Two-sided bounds on the three lowest D° levels of charges −1, −1/2, +4 with masses 2, 1, ∞

Particles 1, 2 and 3 have charges −1, −1/2, +4 and masses 2, 1, ∞, and move in continuous space. With ħ = 1,
H = p₁²/4 + p₂²/2 − 4/r₁ − 2/r₂ + 0.5/r₁₂,
where r₁ and r₂ are measured from particle 3.
The D° sector has L = 2 and odd parity. It has no s orbitals, so its continuum starts at E∞ = −4, the 2p energy of the pair (1, 3). Enclose its lowest levels E₁ ≤ E₂ ≤ E₃, relative to the binding energies Bₖ = E∞ − Eₖ.

Bounds and the final ranges are rounded outwards (lower ends down, upper ends up). Gaps, shortfalls and percentages in the text come from the printed numbers, unless stated otherwise.

Dropping the repulsion. Removing the positive term 0.5/r₁₂ lowers every level and leaves the hydrogenic energies −16/n₁² − 2/n₂², of which those with both particles above 2p lie in the continuum. So E₁ ≥ −4.22223 (2p3d), E₂ ≥ −4.12500 (2p4d), E₃ ≥ −4.08000 (2p5d) and E₄ ≥ −4.05556 (2p6d). Particle 1's orbital is named first, and the two are coupled to L = 2. The radial functions begin 2p ∝ r₁ exp(−4r₁), 3d ∝ r₂² exp(−(2/3)r₂), 4d ∝ r₂²(1 − (1/6)r₂) exp(−0.5r₂), 5d ∝ r₂²(1 − (4/15)r₂ + 0.0152r₂²) exp(−0.4r₂) and 6d ∝ r₂²(1 − (1/3)r₂ + (2/63)r₂² − 8.82e-4r₂³) exp(−(1/3)r₂).

Bazley's projection. Part of the repulsion can be put back: summed over the lowest j of these states, Cauchy–Schwarz gives 1/r₁₂ ≥ Σ |m⟩(D⁻¹)ₘₙ⟨n| with Dₘₙ = ⟨m|r₁₂|n⟩. For 2p3d, 2p4d, 2p5d and 2p6d,
D ≈ [5.29, −1.68, −0.658, −0.385; −1.68, 10.5, −3.08, −1.21; −0.658, −3.08, 17.3, −4.75; −0.385, −1.21, −4.75, 25.5],
0.5D⁻¹ ≈ [0.102, 0.0192, 0.00841, 0.00402; 0.0192, 0.0548, 0.0119, 0.00510; 0.00841, 0.0119, 0.0332, 0.00688; 0.00402, 0.00510, 0.00688, 0.0212],
whose diagonal keeps 93%, 88%, 83% and 77% of their mean repulsions 0.110, 0.0621, 0.0398 and 0.0277. Adding such a matrix, unrounded, to the j energies and diagonalizing gives the bounds below, for some of the j tried. States left out keep their energies, and are named in brackets where they set a bound.
j | up to | E₁ ≥ | E₂ ≥ | E₃ ≥ | E₄ ≥
1 | 2p3d | −4.12773 | −4.12500 (2p4d) | −4.08000 (2p5d) | −4.05556 (2p6d)
2 | 2p4d | −4.12750 | −4.08000 (2p5d) | −4.07013 | −4.05556 (2p6d)
3 | 2p5d | −4.12722 | −4.07176 | −4.05556 (2p6d) | −4.04260
4 | 2p6d | −4.12709 | −4.07167 | −4.04582 | −4.04082 (2p7d)
5 | 2p7d | −4.12701 | −4.07161 | −4.04581 | −4.03175
14 | 2p16d | −4.12685 | −4.07146 | −4.04572 | −4.03172

Temple and Lehmann. Take the bound on E₄, rounded down, as ρ = −4.0318. No level lies between E₃ and ρ, so (H − E₃)(H + 4.0318) ≥ 0. Any ψ with ⟨H⟩ < −4.0318 and variance σ² then gives E₃ ≥ ⟨H⟩ − σ²/(−4.0318 − ⟨H⟩). Temple's bound uses the third Rayleigh–Ritz function, and Lehmann's the function that maximizes the right-hand side, among
ψ = [Aw₂P(Ω) + Aw₁P(Ω − 2)] exp(−4r₁ − 0.3r₂) + [Aw₂P(Ω − 2) + Aw₁P(Ω − 3)] exp(−4r₁ − 1.1r₂) + [Aw₂P(Ω − 1) + Aw₁P(Ω − 2)] exp(−4.6r₁ − 4.6r₂),
where wⱼ = xⱼ + iyⱼ, A = w₁z₂ − z₁w₂, and each P(n) is any polynomial of degree n in r₁, r₂, r₁₂ (absent for n < 0). For φ = Aw₂ exp(−4r₁ − 0.3r₂), with θᵢ the angle at particle i,
Hφ/φ ≈ −4.045 − 1.1/r₂ + 0.5/r₁₂,
[H, r₁₂]φ/φ ≈ −4/r₁₂ + 2 cos θ₁ + 0.3 cos θ₂ + w₁/(w₂r₁₂),
so a factor 1 + (1/6)r₁₂ cancels φ's pole at r₁₂ = 0. The table gives the Ritz upper bound, that function's variance, the two lower bounds, and the gap from Lehmann to Ritz.
Ω | terms | Ritz | σ² | Temple | Lehmann | gap/B₃ | seconds
1 | 5 | −1.411 | 1.44 | – | – | – | 0.01
2 | 17 | −4.04508 | 1.53e-5 | −4.0463 | −4.04608 | 0.022 | 0.05
3 | 43 | −4.045089 | 2.19e-6 | −4.04526 | −4.04523 | 0.0031 | 0.1
4 | 89 | −4.04508942 | 1.103e-7 | −4.0450978 | −4.0450947 | 1.2e-4 | 0.3
5 | 161 | −4.045089437 | 6.45e-9 | −4.04508993 | −4.04508976 | 7.2e-6 | 1
6 | 265 | −4.0450894383 | 5.44e-10 | −4.045089480 | −4.045089462 | 5.3e-7 | 4
Up to Ω = 1 the Ritz value exceeds −4.0318, so no lower bound is given. Interval arithmetic certifies −4.045089462 ≤ E₃ ≤ −4.0450894383, and the upper bound gives the scale B₃ ≈ 0.04509.

A certificate of 10 terms:
ψ = (1 − 0.2r₂ − 0.00059r₁₂ + 0.0086r₂² + 0.000036r₂r₁₂ + 0.000000058r₁r₁₂) Aw₂ exp(−4r₁ − 0.3r₂) + (−0.072r₂ + 0.092r₁₂) Aw₂ exp(−4r₁ − 1.1r₂) + (−0.014) Aw₁ exp(−4r₁ − 1.1r₂) + (0.61r₂r₁₂) Aw₂ exp(−4.6r₁ − 4.6r₂)
has ⟨H⟩ ≈ −4.045094 and σ² ≈ 2.40e-6. Subtracting 2.40e-6/0.013294 gives E₃ ≥ −4.04528, which is 0.0042 B₃ short of the upper bound. Refitting without each term in turn, with unrounded coefficients, multiplies the shortfall by 120, 140, 1.2, 150, 1.1, 1.0, 1.3, 5.3, 1.1, 1.1.

Where the slack in E₃ is. By quadrature, each range of the larger distance holds these shares of the Ritz function's probability and variance:
max(r₁, r₂) | probability at Ω = 4 | σ² at Ω = 2 | σ² at Ω = 4
below 0.2 | < 0.1% | < 0.1% | 0.1%
0.2 to 2 | 0.2% | 41.9% | 60.1%
2 to 20 | 25.5% | 55.8% | 36.4%
20 to 60 | 74.3% | 2.3% | 3.4%
above 60 | < 0.1% | < 0.1% | < 0.1%

Level 2. The lower bound on E₃, rounded down, now serves as ρ = −4.0451, with
ψ = [Aw₂P(Ω) + Aw₁P(Ω − 2)] exp(−4r₁ − 0.49r₂) + [Aw₂P(Ω − 1) + Aw₁P(Ω − 2)] exp(−4.6r₁ − 4.6r₂). Its first term has Hφ/φ ≈ −4.12005 − 0.53/r₂ + 0.5/r₁₂.
Ω | terms | Ritz | σ² | Temple | Lehmann | gap/B₂ | seconds
1 | 5 | −4.0569 | 0.00182 | −4.22 | −4.126 | 0.98 | 0.03
2 | 16 | −4.06904 | 4.30e-4 | −4.088 | −4.0733 | 0.060 | 0.07
3 | 38 | −4.07035 | 9.52e-5 | −4.0742 | −4.07078 | 0.0061 | 0.2
4 | 75 | −4.070477 | 1.42e-5 | −4.07104 | −4.070554 | 0.0011 | 0.4
5 | 131 | −4.070486 | 1.755e-6 | −4.070556 | −4.070502 | 2.3e-4 | 1
6 | 210 | −4.0704870 | 2.15e-7 | −4.0704955 | −4.0704897 | 3.8e-5 | 3
At Ω = 2, by the unrounded values, Lehmann gives up about 6.2e-4 in ⟨H⟩ to cut σ² from 4.30e-4 to 1.13e-4. So −4.0704897 ≤ E₂ ≤ −4.0704870, and the upper bound gives the scale B₂ ≈ 0.07049.

A certificate of 9 terms:
ψ = (1 − 0.053r₂ + 0.023r₁₂ − 0.002r₁r₂ + 0.002r₁r₁₂ − 0.0024r₁₂² − 0.0013r₂³ − 0.0000035r₁r₂r₁₂ + 0.000069r₁₂³) Aw₂ exp(−4r₁ − 0.49r₂)
has ⟨H⟩ ≈ −4.070072 and σ² ≈ 2.53e-5. Subtracting 2.53e-5/0.024972 gives E₂ ≥ −4.07109, which is 0.0086 B₂ short of the upper bound. Refitted without each term in turn, the shortfall grows by factors of 29, 3.0, 2.0, 1.1, 1.1, 1.6, 110, 1.0, 1.3.

What mattered for E₂. With the space at Ω = 4 restricted in one way at a time, the unrounded bounds lie this far from the unrounded Ritz value at Ω = 6, in units of B₂:
restriction | terms | Ritz above | Lehmann below
full space | 75 | 1.3e-4 | 9.4e-4
without exp(−4.6r₁ − 4.6r₂) | 45 | 1.7e-4 | 0.0021
no r₁₂ in P | 37 | 2.2e-4 | 0.012
even powers of r₁₂ in P | 49 | 1.7e-4 | 0.0064
P linear in r₁₂ | 59 | 1.3e-4 | 0.0010
P quadratic in r₁₂ | 70 | 1.3e-4 | 9.4e-4
only the factor Aw₂ | 55 | 1.4e-4 | 0.0013
exact cusps for each factor and exponential | 46 | 3.1e-4 | 0.025

Level 1. The lower bound on E₂, rounded down, now serves as ρ = −4.0705, with
ψ = [Aw₂P(Ω) + Aw₁P(Ω − 2)] exp(−4r₁ − 0.65r₂) + [Aw₂P(Ω − 1) + Aw₁P(Ω − 2)] exp(−4.6r₁ − 4.6r₂). Its first term has Hφ/φ ≈ −4.21125 − 0.05/r₂ + 0.5/r₁₂.
Ω | terms | Ritz | σ² | Temple | Lehmann | gap/B₁ | seconds
0 | 1 | −4.114 | 0.00191 | −4.158 | −4.158 | 0.35 | 0.02
1 | 5 | −4.1245 | 3.16e-4 | −4.1304 | −4.1269 | 0.019 | 0.03
2 | 16 | −4.12536 | 5.07e-5 | −4.12629 | −4.12560 | 0.0019 | 0.1
3 | 38 | −4.125410 | 7.50e-6 | −4.12555 | −4.125457 | 3.7e-4 | 0.2
4 | 75 | −4.1254127 | 1.14e-6 | −4.125434 | −4.1254214 | 6.9e-5 | 0.5
5 | 131 | −4.12541287 | 1.70e-7 | −4.1254160 | −4.1254142 | 1.1e-5 | 1
6 | 210 | −4.12541288 | 2.56e-8 | −4.12541335 | −4.12541306 | 1.4e-6 | 3
At Ω = 2, by the unrounded values, Lehmann gives up about 1.0e-4 in ⟨H⟩ to cut σ² from 5.07e-5 to 1.81e-5. So −4.12541306 ≤ E₁ ≤ −4.12541288, and the upper bound gives the scale B₁ ≈ 0.1254.

A certificate of 8 terms:
ψ = (1 + 0.07r₂ + 0.05r₁₂ + 0.021r₂² − 0.011r₁r₂ + 0.011r₁r₁₂ − 0.0062r₁₂² + 0.00025r₁₂³) Aw₂ exp(−4r₁ − 0.65r₂)
has ⟨H⟩ ≈ −4.125309 and σ² ≈ 1.22e-5. Subtracting 1.22e-5/0.054809 gives E₁ ≥ −4.12554, which is 0.0010 B₁ short of the upper bound. Refitted without each term in turn, the shortfall grows by factors of 110, 2.8, 3.5, 10, 2.0, 2.0, 2.3, 1.7.

Lehmann's bound on E₁ at Ω = 4, with other proved values of ρ, each rounded down, and its shortfall from the upper bound −4.12541288:
level that ρ bounds, and how | ρ | E₁ ≥ | shortfall/B₁
E₂, no repulsion | −4.125 | −4.1266 | 0.0095
E₂, Bazley, j = 14 | −4.0715 | −4.1254215 | 6.9e-5
E₂, as above | −4.0705 | −4.1254214 | 6.8e-5
Lehmann's method can also skip a level. Bazley gives E₃ ≥ −4.0458, and if (H − E)(H + 4.0458) is negative on a two-dimensional space, then two levels lie in between, so E₁ > E. At Ω = 4 that gives E₁ ≥ −4.1254187, and cuts the shortfall from 6.8e-5 to 4.6e-5 B₁.
Taking E∞ for ρ, as if no level lay between, would return −4.068, which exceeds the upper bound and is false.

Bazley's slack. At j = 14, with an eigenvector of about 0.946 2p3d − 0.317 2p4d − 0.058 2p5d − 0.027 2p6d + …, the bound E₁ ≥ −4.12685 falls short of the best upper bound by 0.011 B₁. By the unrounded bounds, adding the single state 3p3d recovers 0.25% of the shortfall, 3d3p 1.3%, 3p4d 0.0083%, 3d4p 0.0040%, 3d4f 3.7% and 4p3d 0.023%. These gains needn't add, and these states together recover 5.3%.

What follows. Far out, particle 2 feels −1.5/r, so B = 1.125/ν² defines an effective quantum number ν. The last 3 columns show how far each lower bound falls short of the best upper one, divided by that level's scale.
k | Bₖ | ν | no repulsion | Bazley | Lehmann
1 | 0.12541288 to 0.12541306 | 2.9950 to 2.9951 | 0.77 | 0.011 | 1.4e-6
2 | 0.0704870 to 0.0704897 | 3.9949 to 3.9951 | 0.77 | 0.014 | 3.8e-5
3 | 0.0450894383 to 0.0450894620 | 4.9950 to 4.9951 | 0.77 | 0.014 | 5.3e-7